Order of two Bloch levels at k = (1, 0, 0) in a body-centred orthorhombic lattice with space group Ibca

A particle in the infinite continuum has H = −∇² + V, with

V = 0.8 C₁ − 1.5 C₂ + 1.5 C₃
C₁ = cos 2y
C₂ = sin 2x cos y sin z
C₃ = cos x sin y sin 2z

The coordinates are the phases bᵢ·r of the conventional cell's reciprocal basis, so ∇² = ∂x² + 1.5∂y² + 2∂z², with energies in units of ħ²b₁²/2m. Reciprocal vectors G = (h, j, l) have integer entries with h + j + l even, and |G|² = h² + 1.5j² + 2l².

At Bloch vector k = (1, 0, 0), sector A is even under (x, y, z) → (−x, y, z + π) and (x, y + π, −z), and odd under (x + π, −y, z). Sector B is even under (x, y + π, −z), and odd under (−x, y, z + π) and (x + π, −y, z). Bound their lowest levels, E_A and E_B, and Δ = E_B − E_A.

Bounds are rounded outwards (lower ones down, upper ones up). Percentages and bounds on Δ come from the printed numbers.

Term by term V ≥ −(0.8×1 + 1.5×1 + 1.5×1) = −3.8, and subdividing the cell proves V ≥ v = −2.31.

Sector A has symmetrized waves of kinetic energy 1, 4.5, 7, …, of which eleven are needed.

function | kinetic energy t | mean square
f₁ = cos x | 1 | 1/2
f₂ = sin x cos y sin z | 4.5 | 1/8
f₃ = cos x cos 2y | 7 | 1/4
f₄ = sin y sin 2z | 9.5 | 1/4
f₅ = sin 3x cos y sin z | 12.5 | 1/8
f₆ = cos 2x sin y sin 2z | 13.5 | 1/8
f₇ = sin x cos 3y sin z | 16.5 | 1/8
f₈ = sin 3y sin 2z | 21.5 | 1/4
f₉ = sin 3x cos 3y sin z | 24.5 | 1/8
f₁₀ = cos x cos 4y | 25 | 1/4
f₁₁ = cos 2x sin 3y sin 2z | 25.5 | 1/8

C₁f₁ = f₃
C₂f₁ = (1/2) f₂ + (1/2) f₅
C₃f₁ = (1/2) f₄ + (1/2) f₆
Vf₁ = −0.75 f₂ + 0.8 f₃ + 0.75 f₄ − 0.75 f₅ + 0.75 f₆
C₁f₃ = (1/2) f₁ + (1/2) f₁₀
C₂f₃ = (1/4) f₂ + (1/4) f₅ + (1/4) f₇ + (1/4) f₉
C₃f₃ = −(1/4) f₄ − (1/4) f₆ + (1/4) f₈ + (1/4) f₁₁
Vf₃ = 0.4 f₁ − 0.375 f₂ − 0.375 f₄ − 0.375 f₅ − 0.375 f₆ − 0.375 f₇ + 0.375 f₈ − 0.375 f₉ + 0.4 f₁₀ + 0.375 f₁₁

So f₁ has energy θ = 1, and squared couplings (after normalization) w₂ = 0.75²/4 = 0.140625, w₃ = 0.8²/2 = 0.32, w₄ = 0.75²/2 = 0.28125, w₅ = 0.75²/4 = 0.140625 and w₆ = 0.75²/4 = 0.140625. Orthogonal to f₁ and f₃, H ≥ t + v ≥ 4.5 − 2.31 = 2.19. So E = 0.782 is a lower bound if the Schur complement of H − E on f₁ and f₃ is nonnegative. Each other function lowers that by at most the product of its couplings over t + v − E, which leaves 1/2 × [[a, b], [b, c]], with
a = 0.218 − 0.140625/1.408 − 0.28125/6.408 − 0.140625/9.408 − 0.140625/10.408 ≥ 0.0457
c = 3.109 − (9/256)/1.408 − 0.0703125/6.408 − (9/256)/9.408 − (9/256)/10.408 − (9/256)/13.408 − 0.0703125/18.408 − (9/256)/21.408 − 0.08/21.908 − (9/256)/22.408 ≥ 3.0526
|b| = |0.4 − 0.0703125/1.408 + 0.140625/6.408 − 0.0703125/9.408 + 0.0703125/10.408| ≤ 0.3713
As a > 0 and ac ≥ b², E_A ≥ 0.782. From above, f₁ + u f₃ has energy (1 + 0.8 u + 3.5 u²)/(1 + 0.5 u²), and u = −0.13 gives E_A ≤ 0.948.

Sector B starts at t = 1, 4.5, 7, …, of which nine are needed.

function | t | mean square
g₁ = sin x | 1 | 1/2
g₂ = cos x cos y sin z | 4.5 | 1/8
g₃ = sin x cos 2y | 7 | 1/4
g₄ = cos 3x cos y sin z | 12.5 | 1/8
g₅ = sin 2x sin y sin 2z | 13.5 | 1/8
g₆ = cos x cos 3y sin z | 16.5 | 1/8
g₇ = cos 3x cos 3y sin z | 24.5 | 1/8
g₈ = sin x cos 4y | 25 | 1/4
g₉ = sin 2x sin 3y sin 2z | 25.5 | 1/8

C₁g₁ = g₃
C₂g₁ = (1/2) g₂ − (1/2) g₄
C₃g₁ = (1/2) g₅
Vg₁ = −0.75 g₂ + 0.8 g₃ + 0.75 g₄ + 0.75 g₅
C₁g₃ = (1/2) g₁ + (1/2) g₈
C₂g₃ = (1/4) g₂ − (1/4) g₄ + (1/4) g₆ − (1/4) g₇
C₃g₃ = −(1/4) g₅ + (1/4) g₉
Vg₃ = 0.4 g₁ − 0.375 g₂ + 0.375 g₄ − 0.375 g₅ − 0.375 g₆ + 0.375 g₇ + 0.4 g₈ + 0.375 g₉

Here θ = 1, and w₂ = 0.75²/4 = 0.140625, w₃ = 0.8²/2 = 0.32, w₄ = 0.75²/4 = 0.140625 and w₅ = 0.75²/4 = 0.140625. Keeping g₁ and g₃, with E = 0.828 below 4.5 − 2.31:
a = 0.172 − 0.140625/1.362 − 0.140625/9.362 − 0.140625/10.362 ≥ 0.0401
c = 3.086 − (9/256)/1.362 − (9/256)/9.362 − (9/256)/10.362 − (9/256)/13.362 − (9/256)/21.362 − 0.08/21.862 − (9/256)/22.362 ≥ 3.0435
|b| = |0.4 − 0.0703125/1.362 − 0.0703125/9.362 + 0.0703125/10.362| ≤ 0.3477
As a > 0 and ac ≥ b², E_B ≥ 0.828. From above, g₁ + u g₃ has energy (1 + 0.8 u + 3.5 u²)/(1 + 0.5 u²), and u = −0.13 gives E_B ≤ 0.948.

So far −0.12 ≤ Δ ≤ 0.166, which leaves the order open. Now let P project on a sector's n functions of least kinetic energy, listed above or not. Ritz's upper bound ignores the rest. Schur's lower bound keeps the couplings to them, but lowers V to −2.31 among them. Aronszajn's lowers W = V + 2.31 ≥ 0 to WP(PWP)⁻¹PW, and also bounds the second level, which Temple's inequality needs.

sector | n | Ritz (upper) | Schur | Aronszajn | Temple | (upper − best lower)/splitting | time
A | 1 | 1.00 | 0.74 | 0.77 | 0.22 | 605% | 4 ms
A | 3 | 0.917 | 0.838 | 0.841 | 0.759 | 200% | 5 ms
A | 7 | 0.879 | 0.849 | 0.849 | 0.804 | 79% | 5 ms
A | 16 | 0.85476 | 0.85442 | 0.85443 | 0.85269 | 0.87% | 6 ms
A | 37 | 0.8544576 | 0.8544505 | 0.8544506 | 0.8543894 | 0.018% | 9 ms
A | 84 | 0.85445095 | 0.85445092 | 0.85445092 | 0.85445067 | 7.9×10⁻⁵% | 19 ms
B | 1 | 1.00 | 0.78 | 0.80 | 0.44 | 526% | 5 ms
B | 3 | 0.917 | 0.887 | 0.887 | 0.839 | 79% | 4 ms
B | 7 | 0.917 | 0.887 | 0.887 | 0.841 | 79% | 3 ms
B | 17 | 0.89268 | 0.89247 | 0.89248 | 0.89154 | 0.53% | 4 ms
B | 38 | 0.8925001 | 0.8924967 | 0.8924967 | 0.8924662 | 0.0089% | 5 ms
B | 85 | 0.89249687 | 0.89249685 | 0.89249685 | 0.89249681 | 5.3×10⁻⁵% | 12 ms

Hence 0.03804590 ≤ Δ ≤ 0.03804595, and A is lower. Among all the levels at this k (uncertified), E_A is band 1 and E_B is band 2.

First-order perturbation theory gives Δ = 0, missing the splitting. Second order gives 1 − 0.140625/3.5 − 0.32/6 − 0.28125/8.5 − 0.140625/11.5 − 0.140625/12.5 ≈ 0.8499 for A, which is provably too low, by about 12% of |Δ|. For B it gives 1 − 0.140625/3.5 − 0.32/6 − 0.140625/11.5 − 0.140625/12.5 ≈ 0.8830, which is provably too low, by about 25% of |Δ|.

Against E_B ≈ 0.89250, at n = 7 the Ritz value, 0.91620, is 0.02370 too high and the Schur bound, 0.88714, is 0.00536 too low. The omitted part of the state has mean kinetic energy 13 and mean potential −0.1 (uncertified), where the bound assumes −2.31. Giving every omitted function the least of their kinetic energies, 12.5, makes the Schur bound 0.88512, which multiplies its error by 1.4. Using the floor −3.8 instead makes the Schur bound 0.88199, which multiplies its error by 2.0.